The third electron miniband of a GaAs/AlGaAs superlattice with seven layers in 28 nm

At zero in-plane momentum, an electron's envelope u(z) has H = −(d/dz) p (d/dz) + V, with p = (38.1/m) meV nm² for a relative mass m. These model layers repeat without end:

layer | material | d (nm) | V (meV) | m
1 | Al0.2Ga0.8As | 2.5 | 165 | 0.084
2 | GaAs | 6 | 0 | 0.067
3 | Al0.1Ga0.9As | 2 | 85 | 0.075
4 | Al0.2Ga0.8As | 2.5 | 165 | 0.084
5 | GaAs | 7 | 0 | 0.067
6 | Al0.2Ga0.8As | 1 | 165 | 0.084
7 | GaAs | 7 | 0 | 0.067

Enclose miniband 3 for all Bloch vectors, in meV.

All bounds are rounded outwards (lower ones down, upper ones up). Widths, gaps and percentages come from the printed bounds.

A free (Neumann) cut lets u jump, so it can only lower the levels. A hard (Dirichlet) one forces u = 0, and can only raise them. Neither leaves any dependence on the Bloch vector. Cutting all seven interfaces leaves boxes with levels V + p(jπ/d)², from j = 0 if free and j = 1 if hard. Here p ≈ 453.57, 568.66, 508.00, 453.57, 568.66, 453.57, 568.66 and pπ²/d² ≈ 716.25, 155.90, 1253.4, 716.25, 114.54, 4476.6, 114.54. Rounded outwards, the free levels start 0, 0, 0, 85 and the hard ones 115, 115, 156, 459.

Cutting through the middles of layers 1, 4 and 6 leaves three wells.

between layers | lowest free levels ≥ | lowest hard levels ≤
1 and 4 | 38.0, 139.0 | 58.9, 225.9
4 and 6 | 24.1, 130.6 | 70.6, 284.1
6 and 1 | 24.1, 130.6 | 70.6, 284.1

Sorted, these put miniband 3 in [38.0, 70.6] and miniband 4 above 130.6, which proves a gap between them.

Each level is certified by a count. A layer's solution with end values u and w gives ⟨H − E⟩ = a(u² + w²) − 2buw, where q = √(|E − V|/p), a = pq cot qd and b = pq/sin qd (hyperbolic if E < V). Adding these forms gives an exact Schur complement, a cyclic matrix in which neighbouring interfaces couple by −b (the last by +b if u is antiperiodic). So the levels below E number Σ ⌊qd/π⌋, over layers with E > V, plus that matrix's negative pivots (Wittrick–Williams).

By Floquet theory the bottom of miniband 3 is the third periodic level. At E = 58.5, with p and q unrounded in the later columns:

layer | E − V | q | qd | a | b
1 | −106.5 | 0.4846 | 1.211 | 262.55 | 143.63
2 | 58.5 | 0.3207 | 1.924 | −67.33 | 194.42
3 | −26.5 | 0.2284 | 0.457 | 271.43 | 245.38
4 | −106.5 | 0.4846 | 1.211 | 262.55 | 143.63
5 | 58.5 | 0.3207 | 2.245 | −145.81 | 233.51
6 | −106.5 | 0.4846 | 0.485 | 488.53 | 436.30
7 | 58.5 | 0.3207 | 2.245 | −145.81 | 233.51

From the interface before layer 1, the diagonal is 116.74, 195.22, 204.10, 533.98, 116.74, 342.72, 342.72 and the corner entry −233.51. These rounded entries have pivots 117, 18.5, −1838, 567, 80.3, −336, 12.6, of the same signs as the exact ones, so the count is 0 + 2 = 2 and the bottom is above 58.5.

The top of miniband 3 is the third antiperiodic level. At E = 66:

layer | E − V | q | qd | a | b
1 | −99 | 0.4672 | 1.168 | 257.28 | 145.92
2 | 66 | 0.3407 | 2.044 | −99.21 | 217.66
3 | −19 | 0.1934 | 0.387 | 266.54 | 247.78
4 | −99 | 0.4672 | 1.168 | 257.28 | 145.92
5 | 66 | 0.3407 | 2.385 | −205.13 | 282.15
6 | −99 | 0.4672 | 0.467 | 486.10 | 437.48
7 | 66 | 0.3407 | 2.385 | −205.13 | 282.15

From the interface before layer 1, the diagonal is 52.15, 158.07, 167.33, 523.82, 52.15, 280.97, 280.97 and the corner entry 282.15. These rounded entries have pivots 52.2, −250, 357, 352, −8.4, 9764, −13.3, of the same signs as the exact ones, so the count is 0 + 3 = 3 and the top is below 66.

Bisecting on the same count gives the levels for each choice of cut:

cut at | bottom ≥ | top ≤ | excess over the last row's width | time
every interface | 0 | 156 | 2022% | –
every barrier | 38.0 | 70.6 | 344% | 0.6 s
middle of layer 1 only | 54.5 | 66.5 | 63% | 0.2 s on average
middle of layer 2 only | 49.0 | 132.2 | 1032% | –
middle of layer 3 only | 58.5 | 72.3 | 88% | –
middle of layer 4 only | 57.2 | 67.6 | 41% | –
middle of layer 5 only | 50.3 | 133.4 | 1031% | –
middle of layer 6 only | 49.3 | 66.3 | 131% | –
middle of layer 7 only | 55.7 | 133.1 | 953% | –
no cut | 58.59 | 65.94 | – | 92 ms

The free cut in layer 6 loses about 9.3 at the bottom. Adding γu² just after it and subtracting γu² just before it changes nothing in the uncut crystal, but makes the bound 58.01 at γ = 1000, 58.59 at γ = 2100 and 58.41 at γ = 4200 meV nm. These γ are chosen from the uncut crystal's edge state, as about half, once and twice its p(du/dz)/u ≈ 2095 there.

With no cut, the bottom is also at most 58.60 and the top at least 65.93, so the width lies in [7.33, 7.35]. Miniband 2 ends in [48.62, 48.63], so the gap below lies in [9.96, 9.98]. Miniband 4 starts in [133.69, 133.70], so the gap above lies in [67.75, 67.77].